Moment hierarchy for the spin-1/2 anisotropic XY model on the bond-decorated CdSO₄ net, J = (1, 1), η = −0.5

Spins 1/2 with Pauli matrices X, Y, Z sit on the infinite CdSO₄ net with an extra site on every bond. Its 3D cell has six sites (A1, A2, B1, B2, C1, C2), and B1(−1,0,0) is B1 shifted by (−1,0,0) cells. Each cell's eight bonds form two symmetry classes:
class 1, J₁ = 1: A1–B1, A1–B1(−1,0,0), A2–B2, A2–B2(0,1,0) (making chains)
class 2, J₂ = 1: A1–C1, A1–C2, A2–C1, A2–C2(0,0,−1) (making chains)
H = Σ J (XᵢXⱼ + η YᵢYⱼ) counts each bond once, with η = −0.5. Bound the ground-state energy per site, e.

Bounds and proved ranges are rounded outwards (lower ends down, upper ends up), and a tiny safety margin can shift even round values. Gaps and percentages come from the printed numbers.

Let x₁, x₂ be the means of ⟨XX⟩ over each class and y₁, y₂ those of ⟨YY⟩ over each class. Then e = (2/3)x₁ + (2/3)x₂ − (1/3)y₁ − (1/3)y₂. One bond splits into blocks with ZZ = −1 and 1, with levels −0.5, 0.5, −1.5, 1.5. Term by term, e ≥ −(4/3) × 1.5 = −2.0000.

Any state bounds e from above. These repeat a unit along the given cell vectors, perhaps with commuting or disjoint gates on top, so that interval arithmetic can evaluate them on the infinite lattice.
optimized unit | repeated by | e ≤
six unentangled spins | (1,0,0) (0,1,0) (0,0,1) | −1.3333
six spins with 8 commuting gates exp(−iθSᶻSᶻ), one a bond, in local axes | (1,0,0) (0,1,0) (0,0,1) | −1.3746
one 12-site cluster | (1,0,0) (0,2,0) (0,0,1) | −1.3622
one 12-site cluster joined by three 4-site gates | (1,1,0) (1,0,−1) (1,−1,0) | −1.3753

The matrix ⟨P†Q⟩ over any list of operators is positive semidefinite in every state. A ground state averaged over symmetries keeps its energy, so entries can be equated under translations and 16 point operations, and many vanish or coincide by spin symmetries and time reversal. Optimizing over the remaining entries, or moments, is a semidefinite program, whose dual certificate is verified in interval arithmetic. Lists are centred on A1, B1 and C1, with 1 included, and reach is the sum of an operator's sites' distances from the centre, in bonds. For example, with A1, B1, C1, B1(−1,0,0) as sites 0 to 3, the matrix's real part includes
P \ Q | X₀ | X₁ | X₂ | iZ₀Y₂ | iZ₀Y₃
X₀ | 1 | x₁ | x₂ | y₂ | y₁
X₁ | x₁ | 1 | ⟨X₁X₂⟩ | 0 | 0
X₂ | x₂ | ⟨X₁X₂⟩ | 1 | −⟨Z₀Z₂⟩ | 0
iZ₀Y₂ | y₂ | 0 | −⟨Z₀Z₂⟩ | 1 | ⟨Y₂Y₃⟩
iZ₀Y₃ | y₁ | 0 | 0 | ⟨Y₂Y₃⟩ | 1

rung | operators added (how many at each centre) | moments | e ≥ | relative gap to −1.3753 | uncertified x₁, x₂, y₁, y₂ | seconds
1 | X, Y, Z to reach 1 (15+9+9); H's own bond strings to reach 1 (8+4+4) | 21 | −1.4908 | 8.4% | −0.89, −0.89, 0.45, 0.45 | <0.1
2 | X, Y, Z to reach 3 (63+45+45); H's own bond strings to reach 5 (40+28+28) | 311 | −1.4908 | 8.4% | −0.89, −0.89, 0.45, 0.45 | <0.1
3 | other Pauli strings on bonds to reach 3 (56+56+56) | 550 | −1.3829 | 0.55% | −0.96, −0.96, 0.16, 0.16 | 0.2
4 | products of spins two steps apart to reach 2 (90+63+63) | 1171 | −1.3791 | 0.28% | −0.96, −0.96, 0.15, 0.15 | 0.8
5 | three-spin products to reach 2 (162+27+27) | 1342 | −1.3772 | 0.14% | −0.96, −0.96, 0.14, 0.14 | 1
6 | H's own bond strings to reach 9 (136+100+100); other Pauli strings on bonds to reach 5 (140+98+98); three-spin products to reach 3 (270+189+189) | 3970 | −1.3761 | 0.058% | −0.97, −0.97, 0.13, 0.13 | 18
Three-spin products live on connected triples.

Starting from rung 5's −1.3772, each group of operators is either dropped or extended by one shell, and the extensions' gains were used to choose rung 6:
operators | e ≥ if dropped | next reach (how many) | moments | e ≥ if extended
X, Y, Z | −1.3779 | 4 (99+99+99) | 2056 | −1.3770
H's own bond strings | −1.3774 | 7 (64+64+64) | 1869 | −1.3767
other Pauli strings on bonds | −1.3780 | 5 (140+98+98) | 2148 | −1.3767
products of spins two steps apart | −1.3780 | 4 (198+171+171) | 2977 | −1.3768
three-spin products | −1.3791 | 3 (270+189+189) | 1720 | −1.3765
Dropping three-spin products costs most, 0.0019 or 100% of that rung's gap. Of the extensions that were run, that of three-spin products gains most, 0.0007 or 37% of that rung's gap. Adding other Pauli strings on bonds gained 0.1079 at first, but only 0.0008 of that is lost by dropping them now.

Rung 6 raises the −2.0000 found by hand to −1.3761, with a separate certificate that isn't printed. So −1.3761 ≤ e ≤ −1.3753. Diagonalizing 12 sites with periods (1,1,0) (1,−1,0) (0,0,1) gives an uncertified −1.3767, which the lower bound rules out for the infinite lattice. Minimizing and maximizing a mean under rung 5 and e ≤ −1.3753 bounds it too.
symmetry-averaged mean | rung 6, uncertified | best trial state | proved range
x₁ | −0.966 | −0.968 | −0.978 to −0.946
x₂ | −0.966 | −0.968 | −0.978 to −0.946
y₁ | 0.132 | 0.128 | not run
y₂ | 0.132 | 0.127 | 0.098 to 0.178
XX on A1–A2 (2 steps) | 0.935 | not run | 0.900 to 0.958
XX on A1–A1(1,0,0) (2 steps) | 0.935 | not run | 0.900 to 0.958
XX on A1–B2 (3 steps) | −0.950 | not run | −0.969 to −0.916
XX on A1–C1(1,0,0) (3 steps) | −0.950 | not run | not run
XX on A1–A2(1,0,0) (4 steps) | 0.934 | not run | not run

At other values of η, rung 5 and a state with commuting gates, its repeating unit and angles chosen afresh for each row, give these bounds, beside the rung's uncertified means:
η | e ≥ | e ≤ | relative gap | x₁ | x₂ | y₁ | y₂ | XX on A1–A2
−1.1 | −1.6530 | −1.6142 | 2.4% | −0.38 | −0.38 | 0.78 | 0.78 | 0.20
−0.9 | −1.4981 | −1.4649 | 2.3% | −0.79 | −0.79 | 0.37 | 0.37 | 0.67
−0.7 | −1.4237 | −1.4137 | 0.71% | −0.92 | −0.92 | 0.22 | 0.22 | 0.85
−0.3 | −1.3487 | −1.3482 | 0.037% | −0.99 | −0.99 | 0.08 | 0.08 | 0.98
−0.1 | −1.3351 | −1.3349 | 0.015% | −1.00 | −1.00 | 0.03 | 0.03 | 1.00
0.3 | −1.3487 | −1.3482 | 0.037% | −0.99 | −0.99 | −0.08 | −0.08 | 0.98